Weighted clusters for the spin-1/2 Heisenberg model on the stacked ruby lattice, J = (0.2, 1, 1)

Spins 1/2 sit on the infinite stacked ruby lattice (identical layers directly above each other). Its 3D cell has six sites (A1 to A6), and A4(0,1,0) is A4 shifted by (0,1,0) cells. Each cell's 18 bonds form three symmetry classes:
class 1, J₁ = 0.2: A1–A3, A1–A6, A2–A4, A2–A5, A3–A6, A4–A5 (in a layer, making triangles)
class 2, J₂ = 1: A1–A2, A1–A4(0,1,0), A2–A3(−1,0,0), A3–A5(0,1,0), A4–A6(−1,0,0), A5–A6 (in a layer, making hexagons)
class 3, J₃ = 1: A1–A1(0,0,1), A2–A2(0,0,1), A3–A3(0,0,1), A4–A4(0,0,1), A5–A5(0,0,1), A6–A6(0,0,1) (between layers, making chains)
H = Σ J Sᵢ·Sⱼ counts each bond once, with ħ = 1. Bound the ground-state energy per site, e.

Bounds are rounded outwards (lower ones down, upper ones up), and a tiny safety margin can shift even round values. Unless stated otherwise, gaps and percentages come from the printed numbers.

Let c₁, c₂, c₃ be the means of ⟨S·S⟩ over each class. Then e = 0.2 c₁ + c₂ + c₃. Adding angular momenta shows 2c₂ + 2c₃ ≥ −3/2 on a four-arm star (A1, A2, A1(0,0,1), A1(0,0,−1), A4(0,1,0)) and 2c₁ + 2c₂ + 2c₃ ≥ −2 on a six-arm star (A1, A2, A3, A6, A1(0,0,1), A1(0,0,−1), A4(0,1,0)). Multiplying by 0.4 and 0.1 and summing gives e ≥ −0.8000.

Any state bounds e from above. These repeat a unit along the given cell vectors, perhaps with commuting or disjoint gates on top, so that interval arithmetic can evaluate them on the infinite lattice.
optimized unit | repeated by | e ≤
24 unentangled spins | (1,0,1) (1,−2,0) (0,0,2) | −0.5190
twelve spins with 36 commuting gates exp(−iθSᶻSᶻ), one a bond, in local axes | (1,0,0) (0,1,1) (0,0,2) | −0.6532
two 12-site clusters | (1,0,1) (1,−2,1) (0,0,2) | −0.6365
two 12-site clusters joined by six 4-site gates | (1,0,1) (1,−2,1) (0,0,2) | −0.6723

For Anderson's cluster bound, spread one cell's total couplings, 1.2 for c₁, 6 for c₂ and 6 for c₃, over the matching terms in a cluster, to make an operator W. Averaged over its symmetry copies, ⟨W⟩ = 6e in the ground state, so e ≥ λ/6 for its lowest eigenvalue λ. The weights can be tuned, and other terms added with weights that cancel over equivalent places, since neither changes that average. These are six of 49 clusters tried with tuned weights, each the best trade-off of bound and simplicity in its size range, except IV, picked as a weaker contrast:
I, A1 with its six neighbours: A1, A3, A6, A1(0,0,1), A1(0,0,−1), A2, A4(0,1,0)
II, A1 with its six neighbours and two further sites: A1, A3, A6, A1(0,0,1), A1(0,0,−1), A2, A4(0,1,0), A3(−1,0,0), A6(−1,1,0)
III, A1 with its six neighbours and four further sites: A1, A3, A6, A1(0,0,1), A1(0,0,−1), A2, A4(0,1,0), A2(0,0,1), A2(0,0,−1), A4(0,1,1), A4(0,1,−1)
IV, a square with eight of its 16 neighbours: A1, A2, A2(0,0,1), A1(0,0,1), A5, A6, A5(0,0,1), A6(0,0,1), A3, A4, A3(0,0,1), A4(0,0,1)
V, A1 with its six neighbours and six further sites: A1, A3, A6, A1(0,0,1), A1(0,0,−1), A2, A4(0,1,0), A1(0,0,2), A1(0,0,−2), A2(0,0,1), A2(0,0,−1), A4(0,1,1), A4(0,1,−1)
VI, A1 with its six neighbours and nine further sites: A1, A2, A4(0,1,0), A3(−1,0,0), A6(−1,1,0), A5(−1,1,0), A3, A6, A1(0,0,1), A1(0,0,−1), A5, A5(0,1,0), A2(0,0,1), A2(0,0,−1), A4(0,1,1), A4(0,1,−1)

The table has certified lower bounds on e, with the number of free weights in brackets. The gap is from a row's best bound to the best trial state's energy, relative to that energy's magnitude, 0.6723.
cluster | sites | bonds by class | equal weights | tuned weights | added pair terms | added four-site terms | gap | seconds
I | 7 | 3+2+2 | −0.8001 | −0.7717 (1) | none free | none free | 15% | <0.1
II | 9 | 3+4+2 | −0.9597 | −0.7713 (2) | −0.7693 (4) | −0.7692 (5) | 14% | 0.1
III | 11 | 3+6+6 | −0.8416 | −0.7657 (3) | −0.7581 (6) | −0.7571 (22) | 13% | 0.5
IV | 12 | 12+4+6 | −1.1100 | −1.0035 (2) | −1.0035 (3) | −1.0035 (12) | 49% | 0.4
V | 13 | 3+6+8 | −0.7994 | −0.7493 (4) | −0.7400 (10) | not run | 10% | 0.5
VI | 16 | 5+12+6 | −0.8535 | −0.7479 (7) | −0.7311 (26) | not run | 8.7% | 18
On VI, tuned weights close 58% of the gap from −0.8535 and added pair terms 9.3%. The 11 sites of III beat the 12 of IV by 0.2464.

Number the sites of V from 1 to 13. Each row's terms share its weight evenly.
for | terms | equal weight | mean in a ground state of that W | tuned weight
c₁ | 1–2, 1–3 | 0.8 | 0.000 | 1
c₁ | 2–3 | 0.4 | −0.750 | 0.2
c₂ | 1–6, 1–7 | 2 | −0.391 | 3.4
c₂ | 4–10, 4–12, 5–11, 5–13 | 4 | −0.404 | 2.6
c₃ | 1–4, 1–5 | 1.5 | −0.273 | 4.2
c₃ | 4–8, 5–9 | 1.5 | −0.342 | 1.2
c₃ | 6–10, 6–11, 7–12, 7–13 | 3 | −0.392 | 0.6
Equal weights let c₁ be −0.750 on 2–3 but 0.000 on the equivalent 1–2. Tuning gives these two terms the weights 0.20 and 0.50, and both means become −0.141 in a mixture of the tuned W's lowest states. For total Sᶻ = 1/2, 3/2, 5/2, 7/2, 9/2, W's lowest levels are −4.4962, −4.4947, −4.2778, −3.9150, −3.1594, and no other sector goes below the least of them. With these rounded weights, interval Cholesky factorization proves W ≥ −4.4963, so e ≥ −0.7494. The table's −0.7493 comes from a separate certificate, with the weights tuned to seven decimals.

That optimum still tells apart operators that the lattice makes equivalent. Added terms equalize the sets (a), (b) and (c) in turn, each the best of up to four tried, using five of the six further free weights.
set | added terms | mean just before its turn | weight
(a) | S·S on 1–8, 1–9 | 0.202 | −1.53
(a) | S·S on 4–5 | 0.191 | 0.42
(a) | S·S on 10–11, 12–13 | 0.227 | 1.11
(b) | S·S on 1–10, 1–11, 1–12, 1–13 | 0.218 | −2.39
(b) | S·S on 4–6, 4–7, 5–6, 5–7 | 0.231 | 2.46
(b) | S·S on 8–10, 8–12, 9–11, 9–13 | 0.241 | −0.07
(c) | S·S on 4–11, 4–13, 5–10, 5–12 | −0.201 | 0.65
(c) | S·S on 6–8, 6–9, 7–8, 7–9 | −0.217 | −0.65
The seven earlier weights are now 0.98, 0.22, 4.21, 1.79, 4.96, 0.72, 0.32. With this rounding, W ≥ −4.4415, so e ≥ −0.7403, a gain of 0.0091. With unrounded weights, the three steps bring 46.9%, 44.6% and 8.5% of the gain. The table's −0.7400 comes from a separate certificate, with all ten free weights tuned to seven decimals.

The best lower bound is the table's entry for VI with added pair terms, whose certificate isn't printed. So −0.7311 ≤ e ≤ −0.6723, which is 0.1533 to 0.2121 below the unentangled state's −0.5190. Diagonalizing 18 sites with periods (1,0,1) (1,−1,−1) (0,0,3) gives an uncertified −0.6075, which the upper bound rules out for the infinite lattice.
uncertified mean | optimum of cluster VI | best trial state | difference × coefficient in e
c₁ | −0.1272 | −0.0569 | 0.0141
c₂ | −0.3356 | −0.3337 | 0.0019
c₃ | −0.3701 | −0.3273 | 0.0428
The last column adds up to 0.0588, which is cluster VI's gap.

Retuning cluster V, without added terms, at other values of J₃ gives these bounds, beside its uncertified means:
J₃ | e ≥ | c₁ | c₂ | c₃
0.25 | −0.5399 | −0.12 | −0.47 | −0.17
0.5 | −0.5964 | −0.13 | −0.44 | −0.26
0.75 | −0.6677 | −0.14 | −0.41 | −0.31
1.25 | −0.8388 | −0.14 | −0.35 | −0.37
1.5 | −0.9342 | −0.14 | −0.32 | −0.39
2 | −1.1370 | −0.14 | −0.27 | −0.42
Used as a trial state at another J₃, the original ground state has energy e + (c₃)(J₃ − 1), which can't be below that row's bound. Since e ≤ −0.6723, J₃ = 2 gives c₃ ≥ (−1.1370 + 0.6723)/1 ≥ −0.465 and J₃ = 0.25 gives c₃ ≤ (−0.5399 + 0.6723)/(−0.75) ≤ −0.176.